Inner projections for two electrons on a 3-sphere

Two electrons on the surface of a 3-sphere in ℝ⁴ have H = −½(∇₁² + ∇₂²) + V, with V = 1/r along the chord r, for unit radius. For a radius of 1 bohr the energy is E hartree. E is the second level of symmetry ¹Fᵉ, whose states are functions of r times (ζ₁z₂ − ζ₂z₁)(ζ₁² − ζ₂²), with ζ = x + iy.

Bounds are rounded outwards (lower ones down, upper ones up). Gaps come from the printed numbers.

Write the state as f(r) times the free state with orbital momenta 1 and 3. On f, H = 9 + K + V, and means ⟨…⟩ have the weight r⁶(4 − r²)^(5/2) on [0, 2]. Here Krᵏ = ¼k(k + 12) rᵏ − k(k + 5) rᵏ⁻², so Kr = −6/r + (13/4)r and Kr² = −14 + 7r². Its levels are 0, 7, 16, 27, … ⟨Krᵏ⟩ = 0 and ⟨r⟩ = μ = (65536/15015)/π ≈ 1.389328 give ⟨r⁻¹⟩ = (13/24)μ, ⟨r²⟩ = 2, ⟨r³⟩ = (32/15)μ, ⟨r⁴⟩ = 9/2 and ⟨r⁵⟩ = (256/51)μ.

Schwarz's inequality gives V ≥ |g⟩⟨g|/⟨g²/V⟩ for any g. Choosing g = (K − ε)f makes this weaker repulsion solvable: it lifts as many of K's levels above ε as the quadratic form G = ⟨fg⟩ + ⟨g²/V⟩ has negative directions. Try f = 1 − (1/2)r², with Kf = 7 − (7/2)r² and 1/V = r:
⟨f²⟩ = ⟨1 − r² + (1/4)r⁴⟩ = 1 − 2 + 9/8 = 1/8
⟨rf²⟩ = ⟨r − r³ + (1/4)r⁵⟩ = μ − (32/15)μ + (64/51)μ = (31/255)μ.
So G ≈ 0.16890(ε − 7)² − 0.12500(ε − 7), negative from 7.000 to 7.740. Hence E − 9 ≥ 7.740.

At ε = 7.827, one of two levels must be lifted:
f = 1 + 0.32r − 0.718r²
g = −1.92/r + 2.225 − 1.46464r + 0.593786r²
⟨fg⟩ ≈ −0.148067
⟨g²/V⟩ ≈ 0.148000.
G ≈ −0.000067 < 0, so E − 9 ≥ 7.827. Bazley's projection on 2, 3, 4, 8 and 16 of K's eigenfunctions gives 7.771, 7.817, 7.8264, 7.83007 and 7.8302462.

Building f from the first n of 1, r, r², …, with Rayleigh–Ritz in the same, encloses E − 9. Gaps are relative to V's shift of this level, about 0.830.
n | lower | upper | gap | time
3 | 7.8278 | 7.8304 | 0.31% | 10 ms
4 | 7.830239 | 7.830253 | 0.0017% | 10 ms
6 | 7.8302519655 | 7.8302519685 | 3.6×10⁻⁷% | 20 ms
So 16.8302519655 ≤ E ≤ 16.8302519685.